Bounds on the magnetization curve of the spin-1/2 Heisenberg antiferromagnet on a 3/8-depleted body-centred cubic lattice, J = (1/2, 1/3, 1)

Spins 1/2 sit on an infinite body-centred cubic lattice with 3/8 of its sites removed. Its 3D cell has five sites (A, B, C1, C2, D), and B(1,0,0) is B shifted by (1,0,0) cells. Each cell's twelve bonds form three symmetry classes:
class 1, J₁ = 1/2: A–B, A–B(1,0,0), A–B(0,−1,0), A–B(1,−1,0) (making sheets)
class 2, J₂ = 1/3: A–C1, A–C1(−1,0,0), A–C2(0,0,−1), A–C2(−1,0,−1) (making one-dimensional strands)
class 3, J₃ = 1: C1–D, C1–D(1,0,0), C2–D, C2–D(1,0,0) (making one-dimensional strands)
H = Σ J Sᵢ·Sⱼ − h Σ Sᶻᵢ counts each bond once, with ħ = 1. Bound the ground-state energy per site e at every h ≥ 0, and the field h* at which all spins become polarized.

Decimal bounds and ranges are rounded outwards (lower ends down, upper ends up). Gaps and the trial energy's size come from the rounded bounds.

Let c₁, c₂, c₃ be the mean of ⟨S·S⟩ over each class, and m that of ⟨Sᶻ⟩, which by site letter is m = (1/5)m(A) + (1/5)m(B) + (2/5)m(C) + (1/5)m(D). Then e = (2/5)c₁ + (4/15)c₂ + (4/5)c₃ − hm. A piece with total spin T has Tᶻ ≤ T, so any rising line under its levels, plotted against T, is an operator inequality in Tᶻ. Averaged over the piece's symmetry copies, it holds for these means in any state. S₁, S₂, … are a piece's spins as listed, and a sum of spins shares its letter with its quantum number.

The bond A–B has levels −3/4, 1/4 at T = 0, 1, so c₁ ≥ max[−3/4, m(A) + m(B) − 3/4].
The bond A–C1 likewise gives c₂ ≥ max[−3/4, m(A) + m(C) − 3/4].
The bond C1–D likewise gives c₃ ≥ max[−3/4, m(C) + m(D) − 3/4].
(a) On the four-arm star {D, C1, C2, C1(−1,0,0), C2(−1,0,0)}, K = S₂+S₃+S₄+S₅ and T = S₁+K give S₁·K = (1/2)T(T+1) − (1/2)K(K+1) − 3/8. Its lowest level for each T is −1, −3/2, 1 at T = 1/2, 3/2, 5/2, and Tᶻ averages to 4m(C) + m(D). So
  4c₃ ≥ max[−3/2, 10m(C) + (5/2)m(D) − 21/4].
(b) On the complete bipartite graph of 2 + 4 sites {A, A(1,0,0), C1, B(1,0,0), C2(0,0,−1), B(1,−1,0)}, K = S₁+S₂, L = S₃+S₄+S₅+S₆ and T = K+L give K·L = (1/2)T(T+1) − (1/2)L(L+1) − (1/2)K(K+1). Its lowest level for each T is −2, −3, −1, 2 at T = 0, 1, 2, 3, and Tᶻ averages to 2m(A) + 2m(B) + 2m(C). So
  4c₁ + 4c₂ ≥ max[−3, 4m(A) + 4m(B) + 4m(C) − 5, 6m(A) + 6m(B) + 6m(C) − 7].
(c) On the square {C1, C2, D, D(1,0,0)} (opposite corners first), K = S₁+S₂, L = S₃+S₄ and T = K+L give K·L = (1/2)T(T+1) − (1/2)L(L+1) − (1/2)K(K+1). Its lowest level for each T is −2, −1, 1 at T = 0, 1, 2, and Tᶻ averages to 2m(C) + 2m(D). So
  4c₃ ≥ max[−2, 2m(C) + 2m(D) − 2, 4m(C) + 4m(D) − 3].
(d) The four-arm star {A, B, B(1,0,0), B(0,−1,0), B(1,−1,0)} has the levels of (a), and Tᶻ averages to m(A) + 4m(B). So
  4c₁ ≥ max[−3/2, (5/2)m(A) + 10m(B) − 21/4].

Minimizing e under these, with c₁ ≤ 1/4, c₂ ≤ 1/4, c₃ ≤ 1/4, |m(A)| ≤ 1/2, |m(B)| ≤ 1/2, |m(C)| ≤ 1/2 and |m(D)| ≤ 1/2, gives a broken line:
h | optimal c₁, c₂, c₃ | optimal m(A), m(B), m(C), m(D) | e ≥
0 to 4/3 | −3/8, −3/8, −3/8 | −1/24, 1/8, 5/12, −1/6 | −11/20 − (3/20)h
4/3 to 2 | −3/8, −1/12, −3/8 | 1/4, 1/8, 5/12, −1/6 | −17/36 − (5/24)h
2 to 92/45 | −1/6, −1/12, −3/8 | 1/4, 1/3, 5/12, −1/6 | −7/18 − (1/4)h
92/45 to 8/3 | −3/20, −1/10, −1/4 | 1/4, 7/20, 2/5, 1/10 | −43/150 − (3/10)h
8/3 to 46/15 | 1/12, 1/60, −1/4 | 11/30, 7/15, 2/5, 1/10 | −73/450 − (26/75)h
46/15 to 32/9 | 1/4, 3/20, −1/4 | 1/2, 1/2, 2/5, 1/10 | −3/50 − (19/50)h
above 32/9 | 1/4, 1/4, 1/4 | 1/2, 1/2, 1/2, 1/2 | 11/30 − (1/2)h
As e is concave in h, and its slope is at least −1/2, only the corners need proof, each by a positive combination of the inequalities. For example:
  h = 0: e = (4/5)c₃ + (4/15)(c₁ + c₂) + (2/15)c₁ ≥ −3/10 − 1/5 − 1/20 = −11/20
  h = 92/45: e = (2/15)(c₁ − m(A) − m(B)) + (2/225)(8c₃ − 20m(C) − 5m(D)) + (56/225)(c₁ + c₂ − m(A) − m(B) − m(C)) + (2/225)(2c₁ + 2c₂ − 3m(A) − 3m(B) − 3m(C)) + (82/225)(2c₃ − m(C) − m(D)) ≥ −1/10 − 7/75 − 14/45 − 7/225 − 82/225 = −9/10
  h = 32/9: e = (2/45)(−m(A)) + (14/45)(−m(B)) + (2/5)(c₁ − m(A) − m(B)) + (4/15)(c₂ − m(A) − m(C)) + (76/135)(c₃ − m(C) − m(D)) + (4/135)(8c₃ − 20m(C) − 5m(D)) ≥ −1/45 − 7/45 − 3/10 − 1/5 − 19/45 − 14/45 = −127/90

Trial states give upper bounds. In the cone state the spins have azimuth 0° at A, 180° at B, 180° at C1, 180° at C2, 0° at D in every cell, and one polar angle θ. So e ≤ −(11/30) sin²θ + (11/30) cos²θ − (1/2)h cos θ, which is least at cos θ = (15/44)h, up to 1.
State 1 has A and D down and the rest up: c₁ = −1/4, c₂ = −1/4, c₃ = −1/4 and m = 1/10, so e ≤ −11/30 − (1/10)h.
State 2 has all spins up: c₁ = 1/4, c₂ = 1/4, c₃ = 1/4 and m = 1/2, so e ≤ 11/30 − (1/2)h.

The pieces are added one at a time below. Gaps are relative to 0.366, the size of the trial energy at h = 0. The last column is what the inequalities allow once e is at most the trial energy, before that is rounded.
h | e ≥ from bonds | with (a) | with (b) | with (c) | with (d) | e ≤ | gap | m over its saturated value
0 | −1.100 | −0.800 | −0.600 | −0.600 | −0.550 | −0.366 (state 1) | 50% | ≤ 0.53
1 | −1.200 | −0.950 | −0.759 | −0.739 | −0.700 | −0.466 (state 1) | 64% | ≤ 0.74
2 | −1.300 | −1.100 | −0.934 | −0.889 | −0.889 | −0.707 (cone) | 50% | 0.15 to 0.91
3 | −1.400 | −1.275 | −1.225 | −1.207 | −1.203 | −1.133 (state 2) | 19% | 0.48 to 1.00

Above h = 32/9 the lower bound equals the polarized state's energy, so h* ≤ 32/9. The cone is lower than that state up to h = 44/15. Small tilts εu, with u = 2, −1, −3, −3, 5 on A, B, C1, C2, D, do better. As Σ(uᵢ − uⱼ)² is 36, 100 and 256 by class, they change a cell's energy by ε²/2 times hΣSᵢuᵢ² − ΣJSᵢSⱼ(uᵢ − uⱼ)² = 24h − 461/6, which is negative for h < 461/144. So 3.201 ≤ h* ≤ 3.556.